Is there a gap in a qutrit chain with the moves 002 ↔ 012 ↔ 221 and 121 ↔ 200 ↔ 211?

Each site of an infinite chain has the states |0⟩, |1⟩, |2⟩, and H = Σhᵢ, where hᵢ acts on 3 consecutive sites as P₁ + P₂, with orthogonal projectors on
P₁: |002⟩ − 2|012⟩ − |221⟩
P₂: |121⟩ − 3|200⟩ + 2|211⟩
Bound Δ, the infimum of the positive spectrum over all finite defects and domain walls between zero-energy states.

All bounds are rounded outwards (lower ones down, upper ones up). The factor after “at least” comes from the printed bounds, and is rounded down.

Up to period 3, the repeating patterns on which no term acts are 0, 1, 2, 01, 02, 001, 011, 021 and 022.

Upper bounds. H maps a finite defect in such patterns only to other shapes and positions of it, and any positive level among these is at least Δ (z is the Bloch phase per step, tried at ±1). A search of hundreds of defects for low levels gave these examples:
- …111 00 222…, …111 01 222… and …111 221 222… form a closed class, which stays in place. On it 6H = [[1,−2,−1], [−2,4,2], [−1,2,1]]. Here there are 2 zero modes, and the next level is 1.
- …111 2 111… and …111 200 111… form a closed class, which travels in steps of 1. On it 14H = [[5+2z+2z⁻¹,−3−6z⁻¹], [−3−6z,9]]. At z = −1 there is 1 zero mode, and the next level is 5/7.
- …0101 2 1010… reaches more than 1000 shapes. Keeping 3, 10, 40, 200, 1000 of them, always adding the narrowest neighbour (widths up to 2, 4, 5, 6, 7), and minimizing ⟨H²⟩/⟨H⟩, which ignores zero modes, gives Δ ≤ 0.782, 0.592, 0.0625, 0.0255, 0.0224.

On 4 sites, h₁+h₂ splits the strings on which it acts into connected classes. Those with the lowest nonzero levels are:
0021 0121 0200 0211 2121 2200 2211: [[7,−14,0,0,0,0,−7], [−14,31,−9,6,0,0,14], [0,−9,27,−18,0,0,0], [0,6,−18,12,0,0,0], [0,0,0,0,3,−9,6], [0,0,0,0,−9,27,−18], [−7,14,0,0,6,−18,19]]/42, characteristic polynomial x⁴(x − 1)(21x² − 42x + 19), eigenvalues 0 (×4), (21 − √42)/21, 1, (21 + √42)/21
1121 1200 1211 2001 2111: [[1,−3,2,0,0], [−3,9,−6,0,0], [2,−6,5,−3,2], [0,0,−3,9,−6], [0,0,2,−6,4]]/14, eigenvalues 0 (×3), 6/7, 8/7
1212 2002 2012 2112 2221: [[3,−9,0,6,0], [−9,34,−14,−18,−7], [0,−14,28,0,14], [6,−18,0,12,0], [0,−7,14,0,7]]/42, characteristic polynomial x³(28x² − 56x + 25), eigenvalues 0 (×3), (14 − √21)/14, (14 + √21)/14

On 5 sites, h₁+h₂+h₃ has these lowest classes:
the 38 strings connected to 00002: eigenvalues 0 (×19), 0.106, 0.524, 0.620, 0.692, …
00210 01210 02000 02110 21210 22000 22110: [[7,−14,0,0,0,0,−7], [−14,31,−9,6,0,0,14], [0,−9,27,−18,0,0,0], [0,6,−18,12,0,0,0], [0,0,0,0,3,−9,6], [0,0,0,0,−9,27,−18], [−7,14,0,0,6,−18,19]]/42, characteristic polynomial x⁴(x − 1)(21x² − 42x + 19), eigenvalues 0 (×4), (21 − √42)/21, 1, (21 + √42)/21
the 11 strings connected to 00212: characteristic polynomial x⁶(x − 1)(84x² − 168x + 67)(28x² − 56x + 25), eigenvalues 0 (×6), (42 − √357)/42, (14 − √21)/14, 1, (14 + √21)/14, …
the 11 strings connected to 11212: characteristic polynomial x⁶(x − 1)(28x² − 56x + 25)(196x² − 392x + 87), eigenvalues 0 (×6), (14 − √109)/14, (14 − √21)/14, 1, (14 + √21)/14, …
12120 20020 20120 21120 22210 (and 1 more with this spectrum): [[3,−9,0,6,0], [−9,34,−14,−18,−7], [0,−14,28,0,14], [6,−18,0,12,0], [0,−7,14,0,7]]/42, characteristic polynomial x³(28x² − 56x + 25), eigenvalues 0 (×3), (14 − √21)/14, (14 + √21)/14

Lower bounds. Let εₘ be the least nonzero level of m consecutive terms with open ends. Terms more than 2 apart commute, so their products are ≥ 0, and ‖h‖ ≤ 1. Squaring the block and adding its translates, as Knabe did, then gives Δ ≥ (mεₘ − 2²)/(m − 2), which no length below makes positive. A semidefinite program also looks for a γ for which H² − γH splits into positive m-term pieces and positive distant products, so Δ ≥ γ.
m | largest matrix | εₘ ≥ | in the class of | unknowns in the program | γ | seconds
3 | 38 | 0.1055 | 00002 | 17 | fails (≈ −0.64) | 0.03
4 | 137 | 0.0831 | 000022 | 254 | fails (≈ −0.62) | 0.2

So Δ ≤ 0.0224, and none of these lower bounds is positive. The level ε₄ exceeds Δ by a factor of at least 3.7.